The order of the low levels of CH₂⁶⁺ (equilateral triangle, R = 0.6 bohr)

Two electrons move in the continuum around fixed nuclei: C, H(1) and H(2) form an equilateral triangle of side R, where R = 0.6. In atomic units Ĥ = h₁ + h₂ + 1/r₁₂, with h = −∇²/2 − 6/r_C − 1/r_H(1) − 1/r_H(2). Energies omit the nuclear repulsion, 1/0.6 + 2·6/0.6 ≈ 21.667. The point group is C2v, with C at (0, 0, 0.13), H(1) at (0, 0.30, −0.39) and H(2) at (0, −0.30, −0.39). Levels are numbered 1¹A₁, 2¹A₁, … in each sector. How much of their order can be proved?

Bounds are rounded outwards (lower ones down, upper ones up). Gaps come from the printed numbers.

The states of h below −1.6 are counted by the eigenvalues above 1 of its Birman–Schwinger kernel. Expanding that in 1950 Sturmians, with a bound on the rest, shows that eigenvalue number 31 is at most 0.907, so there are only 30: 13×a₁ + 7×b₂ + 7×b₁ + 3×a₂. Gaussian orbitals |i⟩ approximate those, and 6×a₁ + 3×b₁ + 3×b₂ + a₂ more allow for correlation. Bounds on their residuals prove h ≥ Σ eᵢ|i⟩⟨i| − 1.6(1 − P), where P projects on all 43. These are the main ones used below, with their radius about the centre of charge, their mean inverse distance from each kind of centre (which shows where they sit) and their e:

orbital | √⟨r²⟩ | ⟨1/r_C⟩ | ⟨1/r_H(1)⟩ | e
1a₁ | 0.310 | 5.99 | 1.71 | −21.367
2a₁ | 0.709 | 1.87 | 2.15 | −8.332
1b₂ | 0.770 | 1.69 | 1.54 | −7.253
1b₁ | 0.795 | 1.68 | 1.28 | −6.905
3a₁ | 1.0 | 1.64 | 0.95 | −6.315
2b₂ | 1.3 | 0.94 | 1.00 | −3.694
4a₁ | 1.5 | 0.92 | 0.97 | −3.683
5a₁ | 1.6 | 0.85 | 0.87 | −3.570
2b₁ | 1.4 | 0.88 | 0.87 | −3.542

Without repulsion a configuration has its bare energy, the sum of its e. A state with an electron outside P is only known to lie above −21.367 − 1.6 = −22.967, a ceiling on every bound from these orbitals. Bazley's projection restores part of the repulsion: by Cauchy–Schwarz, 1/r₁₂ is at least the operator that is (Q r₁₂ Q)⁻¹ on a set Q of configurations and 0 elsewhere, so that replacement lowers every level. Here Q holds all 1849 products, and the true Ĥ in the same space gives upper bounds (33 s). Each gap is relative to the level's distance below the one-electron ion at −21.364.

level | leading configuration (uncertified) | its bare energy | lower | upper | gap
1¹A₁ | (1a₁)² 99% | −21.367 − 21.367 = −42.734 | −39.384 | −39.128 | 1.4%
1³A₁ | 1a₁ 2a₁ 99% | −21.367 − 8.332 = −29.699 | −28.260 | −28.236 | 0.35%
2¹A₁ | 1a₁ 2a₁ 97% | −21.367 − 8.332 = −29.699 | −27.999 | −27.912 | 1.3%
1³B₂ | 1a₁ 1b₂ 99% | −21.367 − 7.253 = −28.620 | −27.184 | −27.162 | 0.38%
1¹B₂ | 1a₁ 1b₂ 97% | −21.367 − 7.253 = −28.620 | −27.017 | −26.958 | 1.1%
1³B₁ | 1a₁ 1b₁ 98% | −21.367 − 6.905 = −28.272 | −26.857 | −26.837 | 0.37%
1¹B₁ | 1a₁ 1b₁ 97% | −21.367 − 6.905 = −28.272 | −26.698 | −26.646 | 0.98%
2³A₁ | 1a₁ 3a₁ 98% | −21.367 − 6.315 = −27.682 | −26.453 | −26.439 | 0.28%
3¹A₁ | 1a₁ 3a₁ 96% | −21.367 − 6.315 = −27.682 | −26.279 | −26.228 | 1.0%
3³A₁ | 1a₁ 4a₁ 74% | −21.367 − 3.683 = −25.050 | −24.292 | −24.270 | 0.76%
4¹A₁ | 1a₁ 4a₁ 81% | −21.367 − 3.683 = −25.050 | −24.235 | −24.189 | 1.6%
2³B₂ | 1a₁ 2b₂ 97% | −21.367 − 3.694 = −25.061 | −24.210 | −24.179 | 1.1%
2¹B₂ | 1a₁ 2b₂ 96% | −21.367 − 3.694 = −25.061 | −24.202 | −24.167 | 1.2%
4³A₁ | 1a₁ 5a₁ 75% | −21.367 − 3.570 = −24.937 | −24.151 | −24.125 | 0.94%
5¹A₁ | 1a₁ 5a₁ 83% | −21.367 − 3.570 = −24.937 | −24.143 | −24.114 | 1.1%
2³B₁ | 1a₁ 2b₁ 96% | −21.367 − 3.542 = −24.909 | −24.108 | −24.081 | 0.99%
2¹B₁ | 1a₁ 2b₁ 96% | −21.367 − 3.542 = −24.909 | −24.098 | −24.067 | 1.1%

The same calculation puts every other level at −24.038 or above, so exactly 9·1 + 8·3 = 33 states lie lower, counting each level's spin and spatial degeneracy. The proved order is 1¹A₁ < 1³A₁ < 2¹A₁ < 1³B₂ < 1¹B₂ < 1³B₁ < 1¹B₁ < 2³A₁ < 3¹A₁ < 3³A₁ < {4¹A₁, 2³B₂, 2¹B₂} < {4³A₁, 5¹A₁} < {2³B₁, 2¹B₁}, with overlapping enclosures in braces.

Separate Temple–Lehmann bounds with correlated Gaussians narrow 1¹A₁ to [−39.1380862, −39.1380595], 1³A₁ to [−28.240121, −28.239706], 2¹A₁ to [−27.92132, −27.92081], 1³B₂ to [−27.165057, −27.164761] and 3¹A₁ to [−26.23245, −26.23183].

Where one configuration makes up at least half of both a triplet and a singlet of the same symmetry, the best of these enclosures test Hund's rule. The means are those of the pure configuration in each spin:

configuration | levels | ⟨r₁₂⟩ | ⟨1/r₁₂⟩ | singlet − triplet | lower level
1a₁ 2a₁ | 1³A₁, 2¹A₁ | 0.784, 0.728 | 1.50, 1.88 | [0.318386, 0.319311] | triplet
1a₁ 1b₂ | 1³B₂, 1¹B₂ | 0.792, 0.736 | 1.50, 1.78 | [0.147761, 0.207057] | triplet
1a₁ 1b₁ | 1³B₁, 1¹B₁ | 0.804, 0.751 | 1.49, 1.75 | [0.139, 0.211] | triplet
1a₁ 3a₁ | 2³A₁, 3¹A₁ | 0.927, 0.902 | 1.28, 1.56 | [0.20655, 0.22117] | triplet
1a₁ 4a₁ | 3³A₁, 4¹A₁ | 1.48, 1.47 | 0.845, 0.916 | [0.035, 0.103] | triplet
1a₁ 2b₂ | 2³B₂, 2¹B₂ | 1.29, 1.29 | 0.923, 0.945 | [−0.023, 0.043] | undecided
1a₁ 5a₁ | 4³A₁, 5¹A₁ | 1.50, 1.50 | 0.809, 0.845 | [−0.018, 0.037] | undecided
1a₁ 2b₁ | 2³B₁, 2¹B₁ | 1.38, 1.38 | 0.864, 0.885 | [−0.017, 0.041] | undecided